Anisotropic Rabi model with a Stark term: lowest level of a sector

A doublet (σz = ±1, σ₊ = σ₋† = |↑⟩⟨↓|) couples to an untruncated oscillator a. In units of a's quantum,
H = a†a + σz + 0.5σz a†a + 0.2(aσ₊ + a†σ₋) + 0.6(a†σ₊ + aσ₋).
Enclose the lowest energy E among the states that H connects to |0,↑⟩ (no quanta).

Bounds are rounded outwards (lower ones down, upper ones up). Gaps, misses and percentage errors come from the printed numbers.

aσ₋ annihilates |0,↑⟩, and a†σ₋ and a†σ₊ alternately generate |0,↑⟩, |1,↓⟩, |2,↑⟩, |3,↓⟩, |4,↑⟩, …. In this chain d(n) = ⟨n|H|n⟩ and β(n) = ⟨n−1|H|n⟩², counting sites from 0.
|2j,↑⟩: d(2j) = 2j + 1 + 0.5(2j) = 3j + 1, β(2j) = 0.36(2j).
|2j+1,↓⟩: d(2j+1) = (2j+1) − 1 − 0.5(2j+1) = j − 0.5, β(2j+1) = 0.04(2j+1).
Thus d = 1, −0.5, 4, 0.5, 7, 1.5, 10, 2.5, … and β = 0, 0.04, 0.72, 0.12, 1.44, 0.2, 2.16, 0.28, ….

For any weight q > 0, a link can lower the energy by at most qψ(n)² + (β/q)ψ(n−1)², by a completed square. So H ≥ diag R, with R(n) = d(n) − q(n) − β(n+1)/q(n+1) and q(0) = 0. The weights q(2j) = 1.5(2j) and q(2j+1) = 0.025(2j+1) give
R(2j) = 3j + 1 − 1.5(2j) − 1.6 = −0.6,
R(2j+1) = j − 0.5 − 0.025(2j+1) − 0.24 = 0.95j − 0.765.
So R = −0.6, −0.765, −0.6, 0.185, −0.6, … and E ≥ R(1) = −0.765.

Now keep sites 0 to 4 exact. For the tail, q(2j) = 1.25(2j) and q(2j+1) = 0.25(2j+1) give
R(2j) = 3j + 1 − 1.25(2j) − 0.16 = 0.5j + 0.84,
R(2j+1) = j − 0.5 − 0.25(2j+1) − 0.288 = 0.5j − 1.038.
Beyond site 4, R(n) ≥ R(5) = −0.038 ≥ x = −0.6817, so there the pivots of H − x, eliminated inwards by p(n) = d(n) − x − β(n+1)/p(n+1), are at least q(n). From q(5) = 1.25, rounding down:
p(4): 7.6817 − 0.2/1.25 → 7.5217
p(3): 1.1817 − 1.44/7.5217 → 0.9902
p(2): 4.6817 − 0.12/0.9902 → 4.5605
p(1): 0.1817 − 0.72/4.5605 → 0.0238
p(0): 1.6817 − 0.04/0.0238 → 0.001
All are positive, so E ≥ −0.6817. The state ψ = (12, −100, 19, −6, 1) has Σψ² = 10542 and Σdψ² = 144 − 5000 + 1444 + 18 + 7 = −3387, and the links subtract 2(1200√0.04 + 1900√0.72 + 114√0.12 + 6√1.44) ≥ 3797.7, so ⟨H⟩ ≤ (−3387 − 3797.7)/10542 ≤ −0.6815.

The coupling lowers the level by S = d(1) − E ≈ 0.182. Each row is a separate certificate, whose pivots keep more digits than the worked ones.
last site kept | lower (pivots) | upper (chain cut there) | gap/S | time
1 | −0.82 | −0.52 | 1.6 | 3 ms
2 | −0.6830 | −0.6777 | 0.029 | 3 ms
3 | −0.6821 | −0.6810 | 0.0060 | 4 ms
4 | −0.681665 | −0.681648 | 9.3e-5 | 3 ms
5 | −0.6816587 | −0.6816572 | 8.2e-6 | 4 ms
6 | −0.681658164 | −0.681658148 | 8.8e-8 | 3 ms

The bound −0.765 misses by 46% of S, of which 14% is ⟨R⟩ − R(1) and 86% the dropped squares. Uncertified, ⟨a†a⟩ ≈ 1.03 and ⟨σz⟩ ≈ −0.907.

Second-order perturbation theory about site 1 gives −0.5 − 0.04/1.5 − 0.72/4.5 ≈ −0.6867, which is too low by 2.8% of S. Without the even links (rotating-wave approximation) the lowest level is in the pair |0,↑⟩, |1,↓⟩, at 0.25 − √(0.75² + 0.04) ≈ −0.5262, which is too high by 85% of S.

With the couplings scaled by λ, new round weights, and the miss and S taken from each row's upper bound:
λ | bound from the least R | E | its miss/S
0.25 | −0.51700 | [−0.51165, −0.51164] | 46%
0.5 | −0.5680 | [−0.5464, −0.5463] | 47%
1.5 | −1.090 | [−0.898, −0.897] | 49%
2 | −1.524 | [−1.189, −1.188] | 49%
3 | −2.760 | [−1.990, −1.989] | 52%